Weighted clusters for the mixed-spin (1/2, 1) XY model on the kagome lattice with centred hexagons, J = (1, 0.5), Δ = 0

Spins 1/2 (A sites) and 1 (B sites) sit on the infinite kagome lattice with centred hexagons. Its 2D cell has four sites (A1 to A3, B), and A2(0,1) is A2 shifted by (0,1) cells. Each cell's twelve bonds form two symmetry classes:
class 1, J₁ = 1: A1–A2, A1–A2(0,1), A1–A3, A1–A3(−1,1), A2–A3, A2–A3(−1,0) (making a connected net)
class 2, J₂ = 0.5: A1–B, A1–B(−1,0), A2–B(−1,0), A2–B(0,−1), A3–B, A3–B(0,−1) (spokes, making a connected net)
H = Σ J (SˣᵢSˣⱼ + SʸᵢSʸⱼ + Δ SᶻᵢSᶻⱼ) counts each bond once, with Δ = 0 and ħ = 1. Bound the ground-state energy per site, e.

Bounds are rounded outwards (lower ones down, upper ones up), and the levels in the term-by-term sum down; a tiny safety margin can shift even round values. Unless stated otherwise, gaps and percentages come from the printed numbers.

Let t₁, t₂ be the means of ⟨SˣSˣ + SʸSʸ⟩ over each class and z₁, z₂ those of ⟨SᶻSᶻ⟩ over each class. Then e = 1.5 t₁ + 0.75 t₂. One bond splits by its total Sᶻ, with levels −0.5, 0.5, 0 in class 1; ±√0.125, 0 in class 2. Term by term, e ≥ −(3/2) × 0.5 − (3/2) × 0.3536 = −1.2804.

Any state bounds e from above. These repeat a unit along the given cell vectors, perhaps with commuting or disjoint gates on top, so that interval arithmetic can evaluate them on the infinite lattice.
optimized unit | repeated by | e ≤
twelve unentangled spins | (1,1) (1,−2) | −0.375 + 10⁻⁶
twelve spins with 36 commuting gates exp(−iθSᶻSᶻ), one a bond, in local axes | (1,1) (1,−2) | −0.3932
one 12-site cluster | (1,1) (1,−2) | −0.3894
one 12-site cluster joined by two 4-site gates | (1,1) (1,−2) | −0.3953

For Anderson's cluster bound, spread one cell's total couplings, 6 for t₁, 3 for t₂, 0 for z₁ and 0 for z₂, over the matching terms in a cluster, to make an operator W. Averaged over its symmetry copies, ⟨W⟩ = 4e in the ground state, so e ≥ λ/4 for its lowest eigenvalue λ. The weights can be tuned, and other terms added with weights that cancel over equivalent places, since neither changes that average. These are six of 49 clusters tried with tuned weights, each the best trade-off of bound and simplicity in its size range, except IV, picked as a weaker contrast:
I, a class-1 triangle with one of its nine neighbours: A1, A2, A3, B
II, a class-2 bond with five of its eight neighbours: A1, B, A1(1,0), A3, A2(0,1), A2, A3(−1,1)
III, A1 with its six neighbours: A1, B, B(−1,0), A2, A3, A2(0,1), A3(−1,1)
IV, B with its six neighbours: B, A1, A3, A1(1,0), A2(1,0), A2(0,1), A3(0,1)
V, a class-1 triangle with seven of its nine neighbours: A1, A2, A3, B, B(−1,0), B(0,−1), A1(1,−1), A3(−1,1), A2(1,0), A2(0,1)
VI, a class-1 triangle with its nine neighbours: A1, A2, A3, B, B(−1,0), B(0,−1), A1(0,−1), A2(1,0), A2(0,1), A3(−1,0), A1(1,−1), A3(−1,1)

The table has certified lower bounds on e, with the number of free weights in brackets. The gap is from a row's best bound to the best trial state's energy, relative to that energy's magnitude, 0.3953.
cluster | sites | bonds by class | equal weights | tuned weights | added one- and two-site terms | added three-site terms | gap | seconds
I | 4 | 3+2 | −0.6662 | −0.4578 (2) | none free | none free | 16% | 0.1
II | 7 | 6+4 | −0.6452 | −0.4525 (8) | −0.4443 (12) | −0.4432 (16) | 12% | 0.6
III | 7 | 6+6 | −0.5010 | −0.4306 (4) | none free | −0.4279 (6) | 8.2% | 0.5
IV | 7 | 6+6 | −0.5340 | none free | none free | none free | 35% | 0.2
V | 10 | 9+10 | −0.4822 | −0.4189 (16) | −0.4148 (32) | −0.4144 (96) | 4.8% | 22
VI | 12 | 12+12 | −0.4700 | −0.4147 (6) | −0.4130 (8) | not run | 4.5% | 9
On VI, tuned weights close 74% of the gap from −0.4700 and added one- and two-site terms 2.3%. The 4 sites of I beat the 7 of IV by 0.0762.

Number the sites of VI from 1 to 12. Each row's terms share its weight evenly.
for | terms | equal weight | mean in a ground state of that W | tuned weight
t₁ | 1–2, 1–3, 2–3 | 1.5 | −0.149 | 3.6
t₁ | 1–9, 1–12, 2–7, 2–10, 3–8, 3–11 | 3 | −0.032 | 1.9
t₁ | 7–10, 8–11, 9–12 | 1.5 | −0.346 | 0.5
t₂ | 1–4, 1–5, 2–5, 2–6, 3–4, 3–6 | 1.5 | −0.264 | 2.6
t₂ | 4–8, 4–9, 5–10, 5–12, 6–7, 6–11 | 1.5 | −0.429 | 0.4
z₁ | 1–2, 1–3, 2–3 | 0 | −0.052 | −0.6
z₁ | 1–9, 1–12, 2–7, 2–10, 3–8, 3–11 | 0 | −0.013 | 0.7
z₁ | 7–10, 8–11, 9–12 | 0 | −0.117 | −0.1
z₂ | 1–4, 1–5, 2–5, 2–6, 3–4, 3–6 | 0 | −0.065 | 0
z₂ | 4–8, 4–9, 5–10, 5–12, 6–7, 6–11 | 0 | −0.093 | 0
Equal weights let t₁ be −0.346 on 7–10 but −0.032 on the equivalent 1–9. Tuning gives these two terms the weights 0.17 and 0.32, and both means become −0.141 in a mixture of the tuned W's lowest states. For total Sᶻ = 1/2, 3/2, 5/2, 7/2, 9/2, W's lowest levels are −1.6585, −1.6371, −1.5927, −1.5300, −1.4645, and no other sector goes below the least of them. With these rounded weights, interval Cholesky factorization proves W ≥ −1.6585, so e ≥ −0.4147.

That optimum still tells apart operators that the lattice makes equivalent. Added terms equalize the sets (a) and (b) in turn.
set | added terms | mean just before its turn | weight
(a) | SˣSˣ + SʸSʸ on 1–6, 2–4, 3–5 | 0.453 | −0.38
(a) | SˣSˣ + SʸSʸ on 4–11, 4–12, 5–7, 5–9, 6–8, 6–10 | 0.500 | 0.38
(b) | Sᶻ₁Sᶻ₆, Sᶻ₂Sᶻ₄, Sᶻ₃Sᶻ₅ | −0.002 | −0.26
(b) | Sᶻ₅Sᶻ₇, Sᶻ₆Sᶻ₈, Sᶻ₅Sᶻ₉, Sᶻ₆Sᶻ₁₀, Sᶻ₄Sᶻ₁₁, Sᶻ₄Sᶻ₁₂ | 0.008 | 0.26
The ten earlier weights are now 2.98, 2.55, 0.47, 2.24, 0.76, −0.08, 0.21, −0.13, 0.2, −0.2. With this rounding, W ≥ −1.6520, so e ≥ −0.4130, a gain of 0.0017. With unrounded weights, the two steps bring 77% and 23% of the gain.

So −0.4130 ≤ e ≤ −0.3953, which is 0.0203 to 0.0380 below the unentangled state's −0.375. Diagonalizing 12 sites with periods (1,1) (1,−2) gives an uncertified −0.4094.
uncertified mean | optimum of cluster VI | best trial state | difference × coefficient in e
t₁ | −0.1398 | −0.1339 | 0.0089
t₂ | −0.2710 | −0.2594 | 0.0087
z₁ | −0.0360 | −0.0268 | 0.0000
z₂ | −0.0590 | −0.0373 | 0.0000
The last column adds up to 0.0176, which differs from cluster VI's gap of 0.0177 owing to rounding.

Retuning cluster V, without added terms, at other values of Δ gives these bounds, beside its uncertified means:
Δ | e ≥ | t₁ | t₂ | z₁ | z₂
−0.6 | −0.4501 | 0.00 | 0.00 | 0.25 | 0.50
−0.4 | −0.3819 | −0.14 | −0.27 | −0.03 | −0.05
−0.2 | −0.3989 | −0.14 | −0.27 | −0.03 | −0.06
0.2 | −0.4416 | −0.14 | −0.27 | −0.05 | −0.07
0.4 | −0.4684 | −0.14 | −0.27 | −0.05 | −0.09
0.8 | −0.5307 | −0.14 | −0.25 | −0.06 | −0.11
Used as a trial state at another Δ, the original ground state has energy e + (1.5 z₁ + 0.75 z₂)(Δ), which can't be below that row's bound. Since e ≤ −0.3953, Δ = 0.8 gives 1.5 z₁ + 0.75 z₂ ≥ (−0.5307 + 0.3953)/0.8 ≥ −0.170 and Δ = −0.4 gives 1.5 z₁ + 0.75 z₂ ≤ (−0.3819 + 0.3953)/(−0.4) ≤ −0.033.